Casimir inequalities for a spin-(1, ½, ½, ½) Heisenberg strip with four sites and one square per cell

Each cell n ∈ ℤ has spins aₙ, bₙ, cₙ and dₙ of lengths 1, ½, ½ and ½ (ħ = 1), and

H = Σₙ [3 (aₙ·bₙ + aₙ·cₙ) + 2 (aₙ·aₙ₊₁ + bₙ·dₙ + cₙ·dₙ)].

Bound the ground-state energy per cell, e, in exact rationals by adding angular momenta.

Bounds and percentage ranges are rounded outwards (lower ends down, upper ends up), but a fraction's decimal after ≈ is rounded to the nearest. The gap and percentages come from the printed bounds.

Averaged over n, let x = ⟨aₙ·bₙ + aₙ·cₙ⟩/2, y = ⟨aₙ·aₙ₊₁⟩ and z = ⟨bₙ·dₙ + cₙ·dₙ⟩/2, so that e = 6x + 2y + 4z. A block here is two groups of spins, with one coupling inside each and one between them. The pairs in a group of total length A add up to [A(A + 1) − Σs(s + 1)]/2, and groups of lengths A ≥ B have a scalar product in [−B(A + 1), AB]. A block's lowest level, averaged over its images under the lattice's symmetries, is a linear inequality on the means, and a linear program combines these.

Single bonds give x ≥ −1, y ≥ −2 and z ≥ −3/4, so e ≥ −6 − 4 − 3 = −13.

Blocks of three spins:
- b₁·(a₁ + d₁) ≥ −½×(3/2 + 1), so x + z ≥ −5/4 (the last optimum had −7/4).
- a₂·(a₁ + a₃) ≥ −1×(2 + 1), so y ≥ −3/2 (was −2).
Then e = 2x + 4(x + z) + 2y ≥ −2 − 5 − 3 = −10. An optimal point is x = −1, y = −3/2, z = −1/4.

Blocks of four spins:
- a₁·(b₁ + c₁ + a₂) ≥ −1×(2 + 1), so 2x + y ≥ −3 (was −7/2).
- a₂·(a₁ + b₂ + a₃) ≥ −1×(5/2 + 1), so x + 2y ≥ −7/2 (was −4).
Then e = (2/3)(2x + y) + (2/3)(x + 2y) + 4(x + z) ≥ −2 − 7/3 − 5 = −28/3 ≈ −9.3333. An optimal point is x = −5/6, y = −4/3, z = −5/12.

Blocks of five spins:
- a₂·(a₁ + b₂ + c₂ + a₃) ≥ −1×(3 + 1), so x + y ≥ −2 (was −13/6).
Then e = 2(x + y) + 4(x + z) ≥ −4 − 5 = −9. An optimal point is x = −3/4, y = −5/4, z = −1/2. Such blocks of six gain nothing in x, y and z alone.

All two-group blocks of up to six among nine consecutive spins (ordered a₁, b₁, c₁, d₁, a₂, …), with 18 unknowns, stay at −9.

From above, take products of blocks in which two groups at full length are coupled to their least total spin. The projection theorem gives the moments, and a bond between blocks has their product. Periods of 1 and 2 cells were searched.
- Single spins, repeated every two cells: point a₁, d₁, b₂, c₂ up and b₁, c₁, a₂, d₂ down. Then x = −1/2, y = −1 and z = −1/4, so e ≤ −6.
- Pairs: nothing lower was found.
- Up to five spins, repeated every two cells: couple a₁ + d₁ (spin 3/2) with b₁ + c₁ (spin 1) to total spin ½, pointing up, so that, for example, ⟨a₁·b₁⟩ = −5/6, ⟨b₁·d₁⟩ = −5/12, ⟨aᶻ₁⟩ = 5/9, ⟨dᶻ₁⟩ = 5/18 and ⟨bᶻ₁⟩ = −1/6; likewise a₂ + d₂ with b₂ + c₂, pointing down. Then x = −5/6, y = −25/81 and z = −5/12, so e ≤ −590/81 ≈ −7.2840.

Numerically, locally translation-invariant density matrices on 9 spins certify e ≥ −8.489 (0.8 s for the best cluster tried), and a matrix-product state of bond dimension 32 certifies e ≤ −8.231 (1 s). The gap between the rational bounds −9 and −590/81 is 1.72, about 21% of |e| ≈ 8.231. By the numerical bounds, the rational lower bound's own error is 29 to 45% of that gap.

The matrix-product state has x = −0.747, y = −0.988 and z = −0.443 (uncertified). Its excess over −9, which includes its own error, is the sum of each inequality's slack times its multiplier:

inequality | slack | multiplier | product
x + y ≥ −2 | 0.265 | 2 | 0.530
x + z ≥ −5/4 | 0.060 | 4 | 0.240

These products, from the rounded means, add up to 0.770.

With coupling J on the y and z bonds, e = 6x + Jy + 2Jz. Other blocks then matter too:
- d₁·(b₁ + c₁) ≥ −½×(1 + 1), so z ≥ −1/2.

J | optimal x, y, z | e ≥
0 to 2 | −1, −1, −1/4 | −6 − (3/2)J
2 to 6 | −3/4, −5/4, −1/2 | −9/2 − (9/4)J
6 to 12 | −1/2, −3/2, −1/2 | −3 − (5/2)J